Barta's bound for the XY model on a triangulated polyhedron with 18 vertices

For 18 spins 1/2, H = Σ (−SᵢˣSⱼˣ − SᵢʸSⱼʸ) over 48 bonds: the path 1–2–…–18, 1–3, 1–4, 2–4, 2–10, 2–13, 2–14, 3–5, 3–7, 3–14, 4–9, 4–10, 5–7, 5–8, 5–9, 6–8, 7–14, 7–18, 8–17, 8–18, 9–12, 9–17, 10–12, 10–13, 11–13, 12–15, 12–17, 13–15, 14–18, 15–17, 15–18, 16–18. Bound the lowest energy E with total Sᶻ = 0, and the step from E to the lowest energy with Sᶻ = 1.

Bounds are rounded outwards (lower ones down, upper ones up) unless marked “about”, and the stars' minima are rounded down. Errors and the step's range come from the printed bounds.

Every exchange element is −1/2, though the graph has odd loops, so E ≥ min Hψ/ψ for any ψ > 0 on the 48,620 configurations with 9 spins down. If a counts antiparallel bonds, ψ = 1 has Hψ/ψ = −0.5a. As a is at most 32 and averages 48×2×9×9/(18×17) = 432/17, −16 ≤ E ≤ −12.705.

Take ψ = tᵃ with t = 1.09. Exchanging an antiparallel bond's spins adds −½t^(the change in a) to the diagonal energy. The worst configuration at each a:
a | configurations | down spins of the worst | Hψ/ψ
32 | 152 | {1,5,7,8,10,12,13,14,16} | −½(8 + 4t⁻¹ + 12t⁻² + 8t⁻³) ≥ −13.974
31 | 664 | {1,2,7,8,9,11,12,14,16} | −½(t + 7 + 6t⁻¹ + 15t⁻² + 2t⁻³) ≥ −13.883
30 | 2104 | {1,2,5,7,8,10,12,13,16} | −½(3t² + 10 + 7t⁻¹ + 6t⁻² + 4t⁻³) ≥ −14.063
29 | 3904 | {2,3,5,7,8,10,12,13,16} | −½(2t² + 2t + 14 + 7t⁻¹ + 2t⁻² + 2t⁻³) ≥ −14.103
28 | 5648 | {2,3,6,7,9,10,12,14,16} | −½(4t² + 4t + 12 + 5t⁻¹ + 3t⁻²) ≥ −14.113
27 | 6600 | {1,5,7,8,9,12,13,14,15} | −½(t³ + 7t² + 2t + 11 + 5t⁻¹ + t⁻³) ≥ −14.076
26 | 6936 | {2,4,5,6,8,10,13,15,16} | −½(t³ + 8t² + 6t + 10 + t⁻²) ≥ −14.091
25 | 6056 | {3,4,5,7,9,10,12,15,16} | −½(3t⁴ + 2t³ + 6t² + 4t + 7 + 2t⁻¹ + t⁻²) ≥ −13.995
24 | 4932 | {2,4,5,6,9,10,13,15,16} | −½(2t⁴ + 4t³ + 9t² + 4t + 4 + t⁻²) ≥ −13.949
23 | 3776 | {1,3,5,6,7,11,12,13,15} | −½(4t⁴ + 2t³ + 10t² + 3t + 3 + t⁻²) ≥ −13.615
22 | 2764 | {3,4,5,7,9,10,11,12,16} | −½(8t⁴ + 3t³ + 5t² + 3t + 1 + 2t⁻¹) ≥ −13.612
21 | 1872 | {2,3,5,6,7,12,13,14,15} | −½(t⁶ + 6t⁴ + 4t³ + 7t² + t + 1 + t⁻¹) ≥ −13.326
20 | 1328 | {3,5,6,7,11…15} | −½(12t⁴ + 4t³ + 4t²) ≥ −13.436
19 | 816 | {3,4,5,7…12} | −½(2t⁶ + 7t⁴ + 3t³ + 4t² + t + 2t⁻¹) ≥ −12.399
18 | 560 | {2,3,5,6,7,8,11,13,14} | −½(4t⁶ + 6t⁴ + 2t³ + 4t² + 2t) ≥ −12.351
17 | 264 | {2…7,10,13,14} | −½(3t⁶ + 7t⁴ + 3t³ + t² + 3t) ≥ −11.628
16 | 108 | {5…13} | −½(4t⁶ + 12t⁴) ≥ −11.824
15 | 72 | {2…10} | −½(5t⁶ + 5t⁴ + 2t³ + t² + t + t⁻¹) ≥ −10.615
14 | 56 | {1…6,8,9,10} | −½(6t⁶ + 4t⁴ + t³ + t² + t + 1) ≥ −10.142
12 | 8 | {1…9} | −½(7t⁶ + 2t⁴ + 3t²) ≥ −9.064
So E ≥ −14.113. Raising t worsens the row a = 28, and lowering it a = 29. Numerically, those values of a hold 18% and 16% of the true state's weight.

For comparison, a star of d bonds with Sᶻ = m has its lowest level at −Δ/4 − ½√((d+1)²/4 + (Δ² − 1)m²) if |m| ≤ (d − 1)/2, where Δ = 0 is the zz coupling. Its polarized states, at Δd/4, lie higher. H is half the sum of the stars of 3 and 6 bonds around every site, with the minima −4/4 and −½√(3.5² − 1×0.5²), so E ≥ ½(−4×1 − 14×1.733) = −14.131.

The eigenvector certifies −13.23866 ≤ E ≤ −13.23865. Barta's and Rayleigh's bounds, each optimized, with parameters counted after symmetry and errors relative to that upper end:
  tᵃ (1 parameter, 0.2 s): −14.109 (6.6%) and −13.177 (0.47%)
  a factor per bond (8 parameters, 0.3 s): −13.868 (4.8%) and −13.206 (0.25%)
  + pairs at distance 2 (20 parameters, 0.8 s): −13.463 (1.7%) and −13.2365 (0.016%)
  + all pairs (24 parameters, 1 s): −13.380 (1.1%) and −13.23802 (0.0048%)
Rayleigh's best t is about 1.123, and at its unrounded value Barta's bound is about −14.9.

With 8 spins down, such functions give [−13.235, −13.08388]. So by them alone the step lies between −13.235 + 13.23802 = 0.00302 and −13.08388 + 13.38 = 0.29612. That sector's eigenvector certifies [−13.08450, −13.08449], and the two eigenvectors narrow the difference to [0.15415, 0.15417].